5 particles with the logarithmic repulsion −ln r in a periodic 2D cell

5 identical classical particles lie in a periodic cell of area 5, which is a 1 : √2 rectangle. They and their images interact by v(r) = −ln r, in a uniform neutralizing background. Enclose e₀, the least value of the energy per particle e.

Bounds, including those on the frustration, are rounded outwards (lower ones down, upper ones up). Gaps come from the printed bounds.

The edges are 1.88, 2.659, and the wave exp(2πik·x) with indices (n₁ n₂) has k² = q/7.071, where q = 2n₁² + n₂². Take Ewald's split v = s + w with s = ½E₁(πr²), and let a hat denote the Fourier transform. Then e = b + ½ Σ s(r) + ½ Σ m ŵ(k). The first sum is over a particle's partners and images, averaged over particles, and the second over k ≠ 0, with m = |Σ exp(2πik·x)|²/25. The constant is b = [−ŝ(0) − w(0)]/2 = −0.68049. Both sums are nonnegative, so e₀ ≥ −0.6805.

A Bravais lattice fits if its reciprocal basis has integer indices with determinant ±5. The best found are:
basis | q | first three r (partners) | ½ Σ s | ½ Σ m ŵ | e, at most
(1 2) (2 −1) | 6, 9 | 0.921 (2), 1.128 (2), 1.247 (2) | 0.0126 | 0.0161 | −0.6517
(1 1) (2 −3) | 3, 17 | 0.651 (2), 1.303 (2), 1.551 (2) | 0.065 | 0.099 | −0.516
(1 0) (0 5) | 2, 25 | 0.532 (2), 1.064 (2), 1.595 (2) | 0.136 | 0.235 | −0.309
(0 1) (5 0) | 1, 50 | 0.376 (2), 0.752 (2), 1.128 (2) | 0.352 | 0.772 | 0.45
None of 304 numerical descents beats the first.

Following Delsarte and Yudin, move a function g(x) = Σ g_k cos(2πk·x)/5 from the first sum to the second. Both stay nonnegative if g lies below s summed over images and g_k ≥ −ŵ(k), and the bound rises by [g₀ − g(0)]/2. Linear programs find g, and Taylor bounds on boxes prove the inequality. Gaps are relative to the 0.0288 between b and the upper bound. Unused waves have g_k = 0, so their ½ Σ m ŵ is dropped, which is listed for the best trial on the same scale. The relaxed (dual) optimum can give an unused wave an impossible m ≤ −0.002, and the first with k² < 5.5 is named.
q up to | waves | lower bound | gap | dropped | violated | seconds
2 | 4 | −0.6743 | 78% | 56% | m(1 1) = −0.20 | 0.2
4 | 10 | −0.6706 | 66% | 56% | m(0 4) = −0.44 | 0.2
6 | 14 | −0.6619 | 35% | 11% | m(0 4) = −0.44 | 0.1
12 | 30 | −0.6571 | 19% | under 0.1% | m(0 4) = −0.44 | 0.2
22 | 50 | −0.6558 | 14% | under 0.1% | m(1 6) = −0.053 | 0.3
34 | 78 | −0.6558 | 14% | under 0.1% | m(1 6) = −0.058 | 0.08
So −0.6558 ≤ e₀ ≤ −0.6517.

Some waves of the best certificate, with m averaged over those related by symmetry (uncertified; 0 means zero within the solvers' tolerance):
indices | number | q | k | ŵ | ŵ + g_k | m, relaxed | m, trial
(0 1) | 2 | 1 | 0.376 | 0.722 | 0.713 | 0 | 0
(1 0) | 2 | 2 | 0.532 | 0.231 | 0.217 | 0 | 0
(1 1) | 4 | 3 | 0.651 | 0.0989 | 0.0817 | 0 | 0
(0 2) | 2 | 4 | 0.752 | 0.0476 | 0.0289 | 0 | 0
(1 2) | 4 | 6 | 0.921 | 0.0130 | 0 | 0.36 | 0.50
(2 0) | 2 | 8 | 1.064 | 0.00402 | 0 | 0.40 | 0
(0 3) | 2 | 9 | 1.128 | 0.00229 | 0 | 0.23 | 0
(2 1) | 4 | 9 | 1.128 | 0.00229 | 0 | 0.40 | 0.50
(1 3) | 4 | 11 | 1.247 | 0.000772 | 0 | 0.57 | 0.50
(2 2) | 4 | 12 | 1.303 | 0.000454 | 4.1×10⁻⁵ | 0 | 0
Over all waves, and from unrounded values, the trial's ½ Σ (ŵ + g_k) m is under 1% of the gap, and its pairs' s − g is the rest.

The infinite triangular crystal has e = −0.66056. This cell provably frustrates it, by between 0.0047 and 0.0089 per particle.